Building Bazley's bound for ¹A₁, ³A₁ and ³B₂ in two electrons on charges 3/2, 1/2 and 1/2 (equilateral triangle, R = 3 bohr)

Two electrons move in the continuum around fixed point charges: X(1), X(2) and X(3) form an equilateral triangle of side R, where R = 3. In atomic units Ĥ = h₁ + h₂ + 1/r₁₂, with h = −∇²/2 − (3/2)/r_X(1) − (1/2)/r_X(2) − (1/2)/r_X(3). Energies omit the Coulomb energy among the centres, (1/4)/3 + 2·(3/4)/3 ≈ 0.583. The point group is C2v, with X(1) at (0, 0, 1.04), X(2) at (0, 1.50, −1.56) and X(3) at (0, −1.50, −1.56). In each of the sectors ¹A₁ (totally symmetric), ³A₁ and ³B₂ (transforming like y), the levels are E₀ ≤ E₁ ≤ …, with each multiplet counted once. Which configurations carry the lower bound on E₀?

Bounds are rounded outwards (lower ones down, upper ones up). Gaps and percentages come from the printed numbers.

The states of h below −0.145 are counted by the eigenvalues above 1 of its Birman–Schwinger kernel. Expanding that in 1518 Sturmians, with a bound on the rest, shows that eigenvalue number 31 is at most 0.961, so there are only 30: 13×a₁ + 7×b₂ + 7×b₁ + 3×a₂. Gaussian orbitals |i⟩ approximate those, and 5×a₁ + 2×b₂ + 2×b₁ + a₂ more, marked °, allow for correlation. Bounds on their residuals prove h ≥ Σ eᵢ|i⟩⟨i| − 0.145(1 − P), where P projects on all 40. These are the main ones used below, with their radius about the centre of charge, their mean inverse distance from each kind of centre (which shows where they sit) and their e:

orbital | √⟨r²⟩ | ⟨1/r_X(1)⟩ | ⟨1/r_X(2)⟩ | e
1a₁ | 1.50 | 1.49 | 0.34 | −1.4638
2a₁ | 2.54 | 0.45 | 0.55 | −0.7581
1b₂ | 2.91 | 0.40 | 0.44 | −0.6255
3a₁ | 4.0 | 0.42 | 0.22 | −0.4903
2b₂ | 4.1 | 0.32 | 0.33 | −0.3860
4a₁ | 4.5 | 0.30 | 0.30 | −0.3708
5a₁ | 5.6 | 0.24 | 0.24 | −0.3283
3b₂ | 6.4 | 0.21 | 0.21 | −0.2951
7a₁ | 7.9 | 0.21 | 0.14 | −0.2504
7b₂ | 11 | 0.13 | 0.12 | −0.1725
13a₁ | 13 | 0.12 | 0.09 | −0.1529
16a₁° | 5.2 | 0.47 | 0.47 | −0.0442
9b₂° | 5.3 | 0.55 | 0.37 | −0.0215
17a₁° | 5.0 | 0.88 | 0.33 | 0.0291
18a₁° | 2.9 | 0.81 | 0.66 | 0.1427

Without repulsion a configuration has its bare energy, the sum of its e. A state with an electron outside P is only known to lie above −1.4638 − 0.145 = −1.6088, a ceiling on every bound from these orbitals. Bazley's projection restores part of the repulsion: by Cauchy–Schwarz, 1/r₁₂ is at least the operator that is (Q r₁₂ Q)⁻¹ on a set Q of configurations and 0 elsewhere, so that replacement lowers every level. A bound is set either by an eigenvalue of the matrix inside Q or by something left outside. Q starts from the lowest configuration. Each later step adds the lowest one outside if that holds the bound down, and otherwise the one that gains most at that step. The first few give a certificate: with their bare energies D on a diagonal and a rounded matrix M ≥ Q r₁₂ Q, completing squares in D + M⁻¹ − x leaves as many negative ones as there are eigenvalues below x. That is done with the exact M⁻¹ and shown rounded, without terms under 0.0005, and rounding M and x can leave it a little below the table's row for the same configurations. The conclusions use each table's last row, and not these short certificates.

¹A₁ has 18·19/2 (a₁⊗a₁) + 9·10/2 (b₂⊗b₂) + 9·10/2 (b₁⊗b₁) + 4·5/2 (a₂⊗a₂) = 271 configurations. From above, 256 correlated Gaussians give −2.1573, which leaves 0.7703 to recover from bare (1a₁)².

added to Q | its bare energy | bound set by | E₀ ≥ | recovered
(1a₁)² | −1.4638 − 1.4638 = −2.9276 | Q's matrix | −2.2495 | 88.0%
1a₁ 3a₁ | −1.4638 − 0.4903 = −1.9541 | Q's matrix | −2.2412 | 89.1%
1a₁ 17a₁° | −1.4638 + 0.0291 = −1.4347 | Q's matrix | −2.2360 | 89.8%
1a₁ 18a₁° | −1.4638 + 0.1427 = −1.3211 | Q's matrix | −2.2327 | 90.2%
1a₁ 7a₁ | −1.4638 − 0.2504 = −1.7142 | Q's matrix | −2.2292 | 90.7%
1a₁ 13a₁ | −1.4638 − 0.1529 = −1.6167 | Q's matrix | −2.2257 | 91.1%
(2a₁)² | −0.7581 − 0.7581 = −1.5162 | Q's matrix | −2.2245 | 91.3%
all 271 |  | Q's matrix | −2.1929 | 95.4%

For the first three, with x = −2.237:

rows of M | rows of M⁻¹, to four decimals | diagonal of D + M⁻¹ − x
1.475  −0.352  −0.203 | 0.7042  0.0794  0.0527 | 0.0136
−0.352  3.469  −0.525 | 0.0794  0.3039  0.0501 | 0.5868
−0.203  −0.525  3.504 | 0.0527  0.0501  0.2960 | 1.0983

The quadratic form is about 1.098(v₃ + 0.048v₁ + 0.046v₂)² + 0.585(v₂ + 0.132v₁)² + 0.0009v₁². Outside Q nothing is below 1a₁ 2a₁ at −2.2219, so E₀ ≥ −2.237, against the table's −2.2360.

³A₁ has 18·17/2 (a₁⊗a₁) + 9·8/2 (b₂⊗b₂) + 9·8/2 (b₁⊗b₁) + 4·3/2 (a₂⊗a₂) = 231 configurations. From above, 256 correlated Gaussians give −1.8883, which leaves 0.3336 to recover from bare 1a₁ 2a₁.

added to Q | its bare energy | bound set by | E₀ ≥ | recovered
1a₁ 2a₁ | −1.4638 − 0.7581 = −2.2219 | 1a₁ 3a₁ | −1.9541 | 80.3%
1a₁ 3a₁ | −1.4638 − 0.4903 = −1.9541 | Q's matrix | −1.9085 | 93.9%
1a₁ 4a₁ | −1.4638 − 0.3708 = −1.8346 | Q's matrix | −1.9067 | 94.5%
2a₁ 3a₁ | −0.7581 − 0.4903 = −1.2484 | Q's matrix | −1.9049 | 95.0%
1a₁ 5a₁ | −1.4638 − 0.3283 = −1.7921 | Q's matrix | −1.9036 | 95.4%
1a₁ 16a₁° | −1.4638 − 0.0442 = −1.5080 | Q's matrix | −1.9027 | 95.7%
2a₁ 17a₁° | −0.7581 + 0.0291 = −0.7290 | Q's matrix | −1.9018 | 96.0%
all 231 |  | Q's matrix | −1.8922 | 98.8%

For the first three, with x = −1.909:

rows of M | rows of M⁻¹, to four decimals | diagonal of D + M⁻¹ − x
3.20  −0.20  −0.59 | 0.3211  0.0183  0.0403 | 0.0082
−0.20  3.59  −0.04 | 0.0183  0.2796  0.0047 | 0.2345
−0.59  −0.04  4.72 | 0.0403  0.0047  0.2169 | 0.2913

The quadratic form is about 0.291(v₃ + 0.138v₁ + 0.016v₂)² + 0.234(v₂ + 0.075v₁)² + 0.0013v₁². Outside Q nothing is below 1a₁ 5a₁ at −1.7921, so E₀ ≥ −1.909, against the table's −1.9067.

³B₂ has 18·9 (a₁⊗b₂) + 9·4 (b₁⊗a₂) = 198 configurations. From above, 256 correlated Gaussians give −1.7631, which leaves 0.3262 to recover from bare 1a₁ 1b₂.

added to Q | its bare energy | bound set by | E₀ ≥ | recovered
1a₁ 1b₂ | −1.4638 − 0.6255 = −2.0893 | 1a₁ 2b₂ | −1.8498 | 73.4%
1a₁ 2b₂ | −1.4638 − 0.3860 = −1.8498 | Q's matrix | −1.7792 | 95.1%
1b₂ 3a₁ | −0.6255 − 0.4903 = −1.1158 | Q's matrix | −1.7772 | 95.7%
1a₁ 9b₂° | −1.4638 − 0.0215 = −1.4853 | Q's matrix | −1.7760 | 96.0%
2a₁ 2b₂ | −0.7581 − 0.3860 = −1.1441 | Q's matrix | −1.7751 | 96.3%
1a₁ 3b₂ | −1.4638 − 0.2951 = −1.7589 | Q's matrix | −1.7743 | 96.6%
1a₁ 7b₂ | −1.4638 − 0.1725 = −1.6363 | Q's matrix | −1.7735 | 96.8%
all 198 |  | Q's matrix | −1.7667 | 98.9%

For the first three, with x = −1.779:

rows of M | rows of M⁻¹, to four decimals | diagonal of D + M⁻¹ − x
3.22  −0.40  −0.37 | 0.3172  0.0317  0.0236 | 0.0069
−0.40  4.03  −0.04 | 0.0317  0.2513  0.0043 | 0.1805
−0.37  −0.04  5.02 | 0.0236  0.0043  0.2010 | 0.8642

The quadratic form is about 0.864(v₃ + 0.027v₁ + 0.005v₂)² + 0.181(v₂ + 0.175v₁)² + 0.0007v₁². Outside Q nothing is below 1a₁ 3b₂ at −1.7589, so E₀ ≥ −1.779, against the table's −1.7772.

Taking out of the full Q every configuration with an orbital of one symmetry lowers the bounds by:

orbitals | ¹A₁ | ³A₁ | ³B₂
a₁ | 0.7347 (to bare (1a₁)²) | 0.3297 (to bare 1a₁ 2a₁) | 0.3226 (to bare 1a₁ 1b₂)
b₂ | 0.0078 | 0.0014 | 0.3226 (to bare 1a₁ 1b₂)
b₁ | 0.0077 | 0.0010 | 0.0010
a₂ | 0.0001 | under 0.0001 | 0.0010

The full bounds took 23 s. In the vector that attains each (uncertified), the slack comes from the projected repulsion and from replacing h by e. Those two parts reach from the unrounded bound up to that vector's own true energy, and so need not add up to the gap to the Gaussians' upper bound. That gap is also given relative to the ionization energy (the ion's ground energy, from a separate trial function, less this level's upper bound: −1.463 + 2.157 = 0.694 for ¹A₁, −1.463 + 1.888 = 0.425 for ³A₁, −1.463 + 1.763 = 0.300 for ³B₂).

sector | leading weights | true − projected repulsion | ⟨h₁ + h₂⟩ − bare | gap
¹A₁ | (1a₁)² 0.881, 1a₁ 2a₁ 0.072, 1a₁ 3a₁ 0.028 | 0.6672 − 0.6281 = 0.0391 | 0.0071 | 0.0356 (5.1%)
³A₁ | 1a₁ 2a₁ 0.946, 1a₁ 4a₁ 0.026, 1a₁ 5a₁ 0.012 | 0.3079 − 0.3054 = 0.0025 | 0.0034 | 0.0039 (0.92%)
³B₂ | 1a₁ 1b₂ 0.897, 1a₁ 3b₂ 0.058, 1a₁ 2b₂ 0.035 | 0.2913 − 0.2884 = 0.0029 | 0.0024 | 0.0036 (1.2%)